Gap of an XYZ ferromagnet at its factorizing field on the triangular lattice with a site on every edge

Spins ½ sit on the triangular lattice with a site on every edge (each corner site has 6 neighbours; each edge site has 2 neighbours). H sums a term h over the bonds: P + Q, where P projects on 2|↑↑⟩ − 3|↓↓⟩ and Q on the singlet. Bound the least nonzero level Δ in the limit of large tori.

All bounds are rounded outwards (lower ones down, upper ones up). The percentage width comes from the printed bounds.

In Pauli matrices, h = 1/2 − (25/52)XX′ − (1/52)YY′ − (5/52)(Z + Z′). The two uniform products of |↑⟩ ± (√6/3)|↓⟩ have zero energy, and overlap by 1/5 per site. This H also governs the second moments of a random circuit of Haar gates on sites of dimension 5.

Upper bounds. Call one ground state's spin 0 and the orthogonal spin 1. Then h gives 01 the energy 25/26 and 11 the energy 1/13, with amplitude −1/26 for 01 ↔ 10 and −√6/13 for 01 ↔ 11. Waves of a few flips become orthogonal to both ground states on large tori. One flip spread evenly over all sites costs 3 × 12/13 = 36/13. The normalized uniform waves of one flip on corner sites, one flip on edge sites and two on bonds have the matrix [[75/13,−√3/13,−6/13], [−√3/13,25/13,−2√3/13], [−6/13,−2√3/13,76/13]], whose lowest level gives Δ ≤ 1.90. The best one-flip Bloch wave found gives Δ ≤ 1.92. Bloch waves of all configurations within 1 move of one flip (10 per cell, 0.05 s) give 1.90, and 99.5% of the best one's weight is on single flips. Allowing up to 5 moves gains nothing in the first 3 digits.

Lower bounds come from H² ≥ γH. In H², products of disjoint bonds are ≥ 0, and adjacent ones obey {h,h′} ≥ −c(h + h′), with c set by the worse parity sector of three spins:
on ↑↑↑, ↓↓↑, ↓↑↓, ↑↓↓: h + h′ = [[16,−12,0,−12], [−12,31,−13,0], [0,−13,26,−13], [−12,0,−13,31]]/26, {h,h′} = [[128,−252,312,−252], [−252,468,−403,313], [312,−403,338,−403], [−252,313,−403,468]]/676, c = 5/26
Also h² = h. So each bond is left with γ = 1 − 6 × 5/26 ≈ −0.15, which proves nothing.

Knabe's argument squares the star of bonds at each site, which counts each adjacent pair once and each h² twice. The star of 6 at corner sites has gap ≥ 0.947 and the star of 2 at edge sites has gap 21/26. Then each bond is left with γ = 0.947 + 21/26 − 1, and Δ ≥ 0.754.
The hexagons of bonds have gap (26 − 5√3)/13 ≥ 1.333. Square each instead, with weight 1/2 so that no product is overcounted, correct the count of h², and pay c for the adjacent pairs left over. Then each bond is left with γ = 1 × 1.333 − 4 × 5/26, and Δ ≥ 0.563.

A semidefinite program instead splits H² − γH, sharing out its nearby products and each P and Q among clusters so that every cluster's operator is ≥ 0:
clusters added | shapes so far | unknown weights | Δ ≥ | seconds
three connected sites | 2 | 4 | fails (≈ −0.15) | 0.02
a site with its neighbours and all their mutual bonds | 3 | 7 | 0.755 | 0.1
loops of 6 sites | 4 | 13 | 1.37 | 0.2
all connected sets of 4 | 7 | 34 | 1.50 | 0.2
all connected sets of 5 | 19 | 147 | 1.65 | 0.5
Without the products of disjoint bonds, the last row would give 0.755.

So 1.65 ≤ Δ ≤ 1.90, a width of 13% of the upper bound.